LiBe⁶⁺ at a bond length of 0.6: bounding the mean distance from the nucleus of charge 3 from both sides by a moment bootstrap

An electron moves around two fixed nuclei on the z axis: A, of charge 4, at z = −0.3, and B, of charge 3, at z = 0.3. Its distances are a from A and b from B. E is the ground-state energy. In atomic units, without the constant Coulomb energy between A and B,
  H = −∇²/2 + V, with V = −4/a − 3/b.
Take it as known from a trial state that E ≤ −13.56812. The trial state's other means are not bounds, however. The task is to bound the mean distance from the nucleus of charge 3 in the exact state, without a basis set.

Use the prolate spheroidal coordinates λ = 5(a + b)/3 and μ = 5(a − b)/3, and let p = λ² − μ², so that λ ≥ 1, −1 ≤ μ ≤ 1 and V = 10μ/(3p) − 70λ/(3p). The lowest state is unique and has no nodes, so it is a function of λ and μ. With Δ = ∇²,
  |∇λ|² = 100(λ² − 1)/(9p), |∇μ|² = 100(1 − μ²)/(9p), ∇λ·∇μ = 0, Δλ = 200λ/(9p), Δμ = −200μ/(9p).
The quantity to bound is the mean of O = 3λ/10 − 3μ/10. In the trial state, which comes from a large variational calculation, this mean is about 0.567 (computed).

Let ψ be the lowest state, ⟨X⟩ the mean of X with weight |ψ|², and g = ∇ ln ψ. For any function f, ⟨f(H − E)⟩ = 0, which after integrating by parts reads
  ⟨f|g|²/2 + f(V − E) − Δf/4⟩ = 0.
For any vector field Y, integrating by parts gives
  ⟨Y·g + div Y/2⟩ = 0,
where div(h∇v) = ∇h·∇v + hΔv. Here Y and ∇f must stay bounded near the charges, have no jumps, and grow at most like a power, so that no boundary term is left. The bootstrap keeps a few of these identities, forgets that they come from a wave function, and allows any probability distribution of the configuration and of g that satisfies them. The bound is the most extreme mean of any allowed distribution. An identity that this distribution already satisfies can't improve it alone. One that it violates may not either, if other distributions tie with it. To prove a bound, add the identities with multipliers, so that f and Y become sums. Completing the square in g gives
  ⟨f(V − E) − Δf/4 + div Y/2 − |Y|²/(2f)⟩ ≤ 0, provided that f ≥ 0.
As f ≥ 0, this stays true with E raised to −13.56812. Call the function in these brackets U. Then if O + U ≥ C everywhere, ⟨O⟩ ≥ C, and if O − U ≤ C everywhere, ⟨O⟩ ≤ C. “Proved” means that this was verified rigorously for all configurations by Bernstein subdivision. Proved bounds are rounded outwards. Limits are for ε → 0⁺, and a vanishing probability can still add to a mean that is large there. The distributions are rounded, so they meet even the kept identities only to within about 3% of their terms.

Each round scans a list of 27 simple identities (26 for the upper bound) for single additions, taking each f with its matching Y. It also looks for groups, by adding all the identities up to some degree and, if they gain, dropping the least useful in turn. It sets aside additions that gain too little, are numerically doubtful, or would bring more than 6 new identities or 14 in all. Of the rest it keeps the one with the largest estimate of ln(old gap/new gap)/(n + 1), even if another has a better bound. Here n is the number of identities added, and the gap is to the trial state's mean of O. Any other additions shown are picked afterwards, and only if their bounds are worse and don't nearly tie. The tests on the distributions also come afterwards, and play no part in the choice.

First the lower bound. Start with (1) and (2):
  (1) f = 1: ⟨|g|²⟩/2 + 10⟨μ/p⟩/3 − 70⟨λ/p⟩/3 − E = 0.
  (2) Y = ∇λ: ⟨∇λ·g⟩ + 100⟨λ/p⟩/9 = 0.
With f = 0.002 and Y = 0.005∇λ, ⟨O⟩ ≥ 0.05 is proved.

Round 1. Some of the candidate identities:
  (3) Y = ∇μ: ⟨∇μ·g⟩ − 100⟨μ/p⟩/9 = 0.
  (4) Y = μ∇λ: ⟨μ∇λ·g⟩ + 100⟨λμ/p⟩/9 = 0.
  (5) Y = μ∇μ: ⟨μ∇μ·g⟩ + 50⟨1/p⟩/9 − 50⟨μ²/p⟩/3 = 0.
  (6) f = λ: ⟨λ|g|²⟩/2 − 50⟨λ/p⟩/9 − 70⟨λ²/p⟩/3 + 10⟨λμ/p⟩/3 − E⟨λ⟩ = 0.
  (7) Y = λ∇λ: ⟨λ∇λ·g⟩ + 50⟨λ²/p⟩/3 − 50⟨1/p⟩/9 = 0.
Adding identities to those kept so far would give (computed):
  (3): ⟨O⟩ ≥ 0.09
  (4): no gain (meaning under about 1% of what is left to gain)
  (5): ⟨O⟩ ≥ 0.34
  (6) and (7): ⟨O⟩ ≥ 0.08
Keep (5). With f = 0.106 and Y = 0.16∇λ − 0.1μ∇μ, ⟨O⟩ ≥ 0.33 is proved.
The allowed distribution with the smallest ⟨O⟩ is about this one (computed), which no wave function has:
  probability 0.81 at λ = 1.62, μ = 0.63 (0.30 from B), with g = −1.51∇λ + 0.594∇μ
  probability 0.19 at λ = 1.06, μ = −0.76 (0.090 from A), with g = −1.51∇λ − 0.717∇μ

Round 2. Some of the candidate identities, tested on this distribution with E = −13.56812:
  (6) as above.
    Here the left side is 13.8 − 5.3 − 31.4 + 0.3 + 20.5 ≈ −2.1.
  (7) as above.
    Here the left side is −16.8 + 22.4 − 4.0 ≈ 1.6.
  (8) f = μ: ⟨μ|g|²⟩/2 + 50⟨μ/p⟩/9 − 70⟨λμ/p⟩/3 + 10⟨μ²/p⟩/3 − E⟨μ⟩ = 0.
    Here the left side is 4.25 − 0.20 − 2.12 + 1.15 + 4.96 ≈ 8.04.
  (9) Y = λ∇μ: ⟨λ∇μ·g⟩ − 100⟨λμ/p⟩/9 = 0.
    Here the left side is 1.10 − 1.01 ≈ 0.09.
  (3) as above.
    Here the left side is 0.276 + 0.393 ≈ 0.669.
Adding identities to those kept so far would give (computed):
  (6) and (7): ⟨O⟩ ≥ 0.351
  (8): ⟨O⟩ ≥ 0.412
  (9): no gain
  (3): ⟨O⟩ ≥ 0.346
Keep (8). With f = 0.1 + 0.017μ and Y = 0.15∇λ − 0.08μ∇μ, ⟨O⟩ ≥ 0.408 is proved.

Round 3. Adding identities to those kept so far would give (computed):
  (6) and (7): ⟨O⟩ ≥ 0.456
  (3): no gain
  (4): ⟨O⟩ ≥ 0.421
Keep (6) and (7). Leaving one of them out would give, for example (computed):
  (6) alone: no gain
With f = 0.0799 + 0.017λ + 0.012μ and Y = (0.11 + 0.04λ)∇λ − 0.08μ∇μ, ⟨O⟩ ≥ 0.452 is proved.
The allowed distribution with the smallest ⟨O⟩ is about this one (computed), which no wave function has:
  probability 0.531 at λ = 1.36, μ = 0.59 (0.23 from B), with g = −1.49∇λ + 0.43∇μ
  probability 0.37 at λ = 1.27, μ = −0.72 (0.17 from A), with g = −1.73∇λ − 0.62∇μ
  probability 0.099 at λ = 1.9, μ = −1 (on the axis, 0.27 from A), with g = −1.86∇λ − 0.798∇μ
  probability 0.094ε at λ = 1/ε + 1, μ = 0 (far away, in the midplane), with g = −2.35∇λ

Round 4. Some of the candidate identities, tested on this distribution with E = −13.56812:
  (3) as above.
    Here the left side is −0.020 + 0.808 ≈ 0.788.
  (10) f = μ²: ⟨μ²|g|²⟩/2 − 50⟨1/p⟩/9 + 50⟨μ²/p⟩/3 − 70⟨λμ²/p⟩/3 + 10⟨μ³/p⟩/3 − E⟨μ²⟩ = 0.
    Here the left side is 5.2 − 4.1 + 5.6 − 10.8 − 0.3 + 6.5 ≈ 2.1.
  (11) Y = μ²∇λ: ⟨μ²∇λ·g⟩ + 100⟨λμ²/p⟩/9 = 0.
    Here the left side is −5.84 + 5.13 ≈ −0.71.
  (12) Y = μ²∇μ: ⟨μ²∇μ·g⟩ + 100⟨μ/p⟩/9 − 200⟨μ³/p⟩/9 = 0.
    Here the left side is −0.20 − 0.81 + 2.03 ≈ 1.02.
  (13) Y = λμ∇λ: ⟨λμ∇λ·g⟩ + 50⟨λ²μ/p⟩/3 − 50⟨μ/p⟩/9 = 0.
    Here the left side is 3.54 − 2.39 + 0.40 ≈ 1.55.
  (14) f = λ²: ⟨λ²|g|²⟩/2 + 50⟨1/p⟩/9 − 50⟨λ²/p⟩/3 − 70⟨λ³/p⟩/3 + 10⟨λ²μ/p⟩/3 − E⟨λ²⟩ = 0.
    Here the left side tends to +∞.
Adding identities to those kept so far would give (computed):
  (3), (10), (11), (12), (13) and (14): ⟨O⟩ ≥ 0.534
  (12): ⟨O⟩ ≥ 0.458
  (3): ⟨O⟩ ≥ 0.459
Keep (3), (10), (11), (12), (13) and (14). Leaving one of them out would give, for example (computed):
  (3), (10), (11), (12) and (13) alone: ⟨O⟩ ≥ 0.491
  (3), (10), (11), (12) and (14) alone: ⟨O⟩ ≥ 0.525
With f = 0.28536 − 0.0387λ + 0.0244μ + 0.005λ² + 0.035μ² and Y = (0.3347 + 0.003λ + 0.007λμ + 0.05μ²)∇λ + (0.07 − 0.162μ − 0.02μ²)∇μ, ⟨O⟩ ≥ 0.533 is proved.

Now the upper bound. Start with (1) and (2).
No bound is found with these alone, so the search first adds (4), (5), (6), (7), (8) and (9).
With f = 0.0243 + 0.045λ − 0.061μ and Y = (0.0643 + 0.05λ − 0.068μ)∇λ + (0.042λ − 0.085μ)∇μ, ⟨O⟩ ≤ 0.602 is proved.
The allowed distribution with the largest ⟨O⟩ is about this one (computed), which no wave function has:
  probability 0.767 at λ = 1.43, μ = −0.7 (0.22 from A), with g = −1.4∇λ − 0.91∇μ
  probability 0.19 at λ = 1.19, μ = 0.75 (0.13 from B), with g = −2.27∇λ + 0.43∇μ
  probability 0.043 at λ = 8, μ = 1 (on the axis, 2.1 from B), with g = −1.23∇λ − 0.776∇μ

Round 1. Some of the candidate identities, tested on this distribution with E = −13.56812:
  (10) as above.
    Here the left side is 5.2 − 4.0 + 6.1 − 11.7 − 0.2 + 7.1 ≈ 2.5.
  (11) as above.
    Here the left side is −5.83 + 5.56 ≈ −0.27.
  (15) f = λμ: ⟨λμ|g|²⟩/2 + 10⟨λμ²/p⟩/3 − 70⟨λ²μ/p⟩/3 − E⟨λμ⟩ = 0.
    Here the left side is −1.43 + 1.67 + 9.94 − 3.45 ≈ 6.73.
  (14) as above.
    Here the left side is 40.9 + 4.0 − 22.8 − 50.6 − 1.4 + 62.3 ≈ 32.4.
  (16) Y = λ²∇μ: ⟨λ²∇μ·g⟩ − 100⟨λ²μ/p⟩/9 = 0.
    Here the left side is −4.54 + 4.73 ≈ 0.19.
  (13) as above.
    Here the left side is 1.24 − 7.10 + 0.99 ≈ −4.87.
  (3) as above.
    Here the left side is −2.08 + 1.97 ≈ −0.11.
Adding identities to those kept so far would give (computed):
  (16): no gain
  (3): ⟨O⟩ ≤ 0.598
  (10), (11), (13), (14) and (15): ⟨O⟩ ≤ 0.581
Keep (10), (11), (13), (14) and (15). Leaving one of them out would give, for example (computed):
  (10), (11), (14) and (15) alone: ⟨O⟩ ≤ 0.584
  (10), (11), (13) and (15) alone: ⟨O⟩ ≤ 0.589
With f = 0.078 + 0.0407λ − 0.0539μ + 0.0009λ² − 0.009λμ + 0.011μ² and Y = (0.1273 + 0.053λ − 0.0628μ − 0.016λμ + 0.016μ²)∇λ + (0.058λ − 0.115μ)∇μ, ⟨O⟩ ≤ 0.5818 is proved.
One more round was tried, but did not end in a better proved bound.

Together, 0.533 ≤ ⟨O⟩ ≤ 0.5818.